Delsarte–Yudin bounds for 31 particles on the sphere S² with the long-range repulsion −r³

N = 31 classical particles lie on the unit sphere in ℝ³, and r is the chord between two. The energy E sums −r³ over all 465 pairs, and E₀ is its minimum. Particles may coincide.

Bounds, including those on the energy's second difference in N, are rounded outwards (lower ones down, upper ones up) after allowing for numerical error, which can move even a round value. Gaps and the slack on the trial come from the printed bounds.

With t = x·y = 1 − r²/2, a pair has f(t) = −(2 − 2t)^(3/2). The zonal polynomials of S² are P₁ = t, P₂ = (3t² − 1)/2, P₃ = (5t³ − 3t)/2, P₄ = (35t⁴ − 30t² + 3)/8, P₅ = (63t⁵ − 70t³ + 15t)/8, … By the addition theorem, each structure factor S_k = 1 + (2/31) Σ_pairs P_k(t) is a sum of squares. For h = Σ c_k P_k,
E = 480.5 c₀ − 15.5 h(1) + Σ_pairs (f − h) + 15.5 Σ_(k≥1) c_k S_k,
so E₀ ≥ 480.5 c₀ − 15.5 h(1) if h ≤ f and c₁, c₂, … ≥ 0. Numerically f = −3.20 + 4.11 P₁ − 0.762 P₂ − 0.0970 P₃ − 0.0288 P₄ − 0.0117 P₅ − 0.00570 P₆ + … The negative P₂ term rules out h = f.

Linear programs find h, and interval arithmetic proves h ≤ f. The dual optimum (uncertified) gives a particle w partners at each contact point t, and its first negative S_k shows the least degree worth trying next.
degree | t (w) with w ≥ 0.01 | f(t) | lower bound | next S_k ≤ −0.002 (k ≤ 30) | seconds
1 | −1 (15.5), 1 (14.5) | −8, 0 | −1922.01 | – | 0.03

The best of 300 descents puts the particles on 2 sites, to within r = 0.02: 1 site holding 16 and 1 site holding 15. Pairs of sites lie at t = −1 (×1). Its S_k start 0.032, 31, 0.032, 31, 0.032, 31. Its verified energy gives −1922.01 ≤ E₀ ≤ −1919.99. Random positions average −1488.0, so the correlation energy (the amount that the upper bound saves) is 432.0. Relative to the correlation energy, the gap is 0.47% at degree 1.

A short certificate is exactly
h = −4.0001 + 4 P₁,
with h ≤ f proved on 17 subintervals. It has h(1) = −0.0001 against f(1) = 0, so E₀ ≥ −1922.05. Its slack on the trial is 2.06. From unrounded values, S₁ supplies 97.7% of that. The table shares out the rest, assigning the trial's pairs to the nearest local minimum of f − h.
t | P₁ | f | h | pairs | share of slack
−1 | −1 | −8.0000 | −8.0001 | 240 | 1.2%
1 | 1 | 0 | −0.0001 | 225 | 1.1%

The same h gives E₀ ≥ −2.00005N² + 0.00005N for every N.
N | lower | trial's sites × occupancy | upper
29 | −1682.05 | 1×15 + 1×14 | −1679.99
30 | −1800.0435 | 2×15 | −1799.9999
31 | −1922.05 | 1×16 + 1×15 | −1919.99
32 | −2048.0496 | 2×16 | −2047.9999
33 | −2178.06 | 1×17 + 1×16 | −2175.99
With the best bounds for 31, this puts E₀(32) − 2E₀(31) + E₀(30) between −8.2 and −3.9.

Must particles come close? If all pairs have r ≥ r₀, h ≤ f is only needed there, and degree 30 gives E ≥ −1921.74 for r₀ = 0.02, E ≥ −1920.35 for r₀ = 0.05 and E ≥ −1907.4 for r₀ = 0.1. The last exceeds the upper bound, so every ground state has a pair with r < 0.1.